Boundary terms in a cluster bound for the depleted Kondo model on the dimerized chain at n = 1

Spin-½ electrons move on an infinite one-dimensional lattice with sites A and B in each cell. Each site i of kind B also has a localized spin ½, labelled i′. Each cell's bonds, with the far end's cell offset in brackets, are of two types:
  α (strong): A–B, with t = 1
  β (weak): B–A(1), with t = 0.7
Each site has two bonds.

  H = −Σ_bonds t T_ij + Σ_sites J_K S_i·S_i′,

with T_ij = Σ_σ (c†_iσ c_jσ + h.c.) and S_i the spin at i. Here J_K = 0 on A; J_K = 1.5 on B. There is n = 1 electron per site, and e is the ground-state energy per site.

Take the cluster A0 B0 A1 B1, with sites numbered 1 to 4 in that order. Sites are named by position, so B1 is site B of cell 1. Which equalities between the means of equivalent operators raise its lower bound on e most, starting from equal weights?

Bounds are rounded outwards (lower ones down, upper ones up). Gaps and percentages come from the printed numbers.

Averaging a ground state over the lattice's symmetries keeps its energy and gives equivalent terms equal means. So if a cluster operator h has the same total coefficient, for each type of term, as one cell of H, then 2e = ⟨h⟩, which is at least the lowest level λ of h over all sectors of particle number and Sᶻ. Particle–hole symmetry makes a chemical potential unnecessary. A cluster's means refer to the lowest state of h, or to a mixture if there are several. The cluster has the bonds α 12 34, β 23. Equal weights give
  h = −0.5(T_12 + T_34) − 0.7 T_23 + 0.75(S_2·S_2′ + S_4·S_4′),
and e ≥ −1.3154. The largest sector has 104 states. Some of the means that should agree are (uncertified)
  S_2·S_2′ −0.148, S_4·S_4′ −0.417;
  T_12 1.386, T_34 1.266.

Upper bounds come from trial states. Uncorrelated sites, filled at random so as to minimize just the on-site terms, have energy −0.5625. A Fermi sea among frozen local spins (a net spin of 0.25 per site) gives e ≤ −1.1468. Matrix-product states of bond dimension 16 and 40 give e ≤ −1.2096 and −1.2100, the last with Sᶻ = 1/2 per cell. A gap is the distance from a lower bound to −1.2100, relative to the energy −0.5625 + 1.2100 = 0.6475 gained over the uncorrelated sites.

If operators F and G are equivalent in the lattice, a multiple of F − G may be added to h, and the best one forces ⟨F⟩ = ⟨G⟩. We write q_i = n_i − 1. For the five types of operator whose means disagree most, among simple ones on up to three orbitals, imposing just the most violated relation gives
  S_2·S_2′ − S_4·S_4′, with mean 0.269: e ≥ −1.2972;
  q_1² S_2·S_2′ − q_3² S_4·S_4′, with mean 0.159: e ≥ −1.2945;
  q_2² − q_4², with mean 0.155: e ≥ −1.3061;
  T_12 − T_34, with mean 0.120: e ≥ −1.3134;
  q_3² − q_1², with mean 0.100: e ≥ −1.3112.
Each step below makes such trials and keeps the best, reoptimizing all coefficients. An arrow is a translation, and ~ another symmetry.
step | F | G | their sites | ⟨F⟩, ⟨G⟩ before | both after | lower bound | its rise as a share of the starting gap
1 | q_1² S_2·S_2′ | q_3² S_4·S_4′ | A0 B0 → A1 B1 | 0.010, −0.149 | −0.150 | −1.2945 | 20%
2 | S_2·S_2′ | S_4·S_4′ | B0 → B1 | −0.142, −0.336 | −0.226 | −1.2876 | 6.5%
3 | T_34 | T_12 | A1 B1 → A0 B0 | 1.534, 1.404 | 1.533 | −1.2803 | 6.9%

At step 3 the largest mismatch, 0.143 between Y_34 and Y_12 (with Y_ij = Σ_σ (c†_iσ c_jσ + h.c.)(n_i,−σ − n_j,−σ)²), would have gained 0.0036, against 0.0073 for the one kept. Step 1 brings in operators that h did not contain. Rounded to three decimals, which removes step 1, the final certificate adds to h
  0.75(S_2·S_2′ − S_4·S_4′) + 0.5(T_34 − T_12).
With 0, 1, 2, … electrons the lowest levels are about 0.00, −1.91, −2.561, −2.561, −2.561, −2.561, −2.561, −1.91, 0.00. The proved minimum gives e ≥ −2.5606/2 = −1.2803.

Optimizing the weights of H's terms imposes 2 relations and gives −1.2803. Whole families (on any orbitals, primed or not), with P_ij = c†_i↑ c†_i↓ c_j↓ c_j↑ + h.c., add next to nothing to that. The trials were of q_i², q_i q_j, S_i·S_j, P_ij, Y_ij, q_i² q_j² and q_k² S_i·S_j, alone and in combination.

The gap 0.0703 of the best bound splits among the terms of H by the difference of their uncertified means:
term | coefficient per site | mean in the bound | in the best trial state | part of the gap
S_i·S_i′ on B | 0.75 | −0.1840 | −0.2504 | −0.050
T_ij on α bonds | −0.5 | 1.5332 | 1.4964 | 0.018
T_ij on β bonds | −0.35 | 1.0733 | 0.7829 | 0.102

Result: −1.2803 ≤ e ≤ −1.2100, a gap of 11%. The lower bound comes from step 3, as worked above. The best mean-field energy found, −1.1468, is too high by 0.0632 to 0.1335.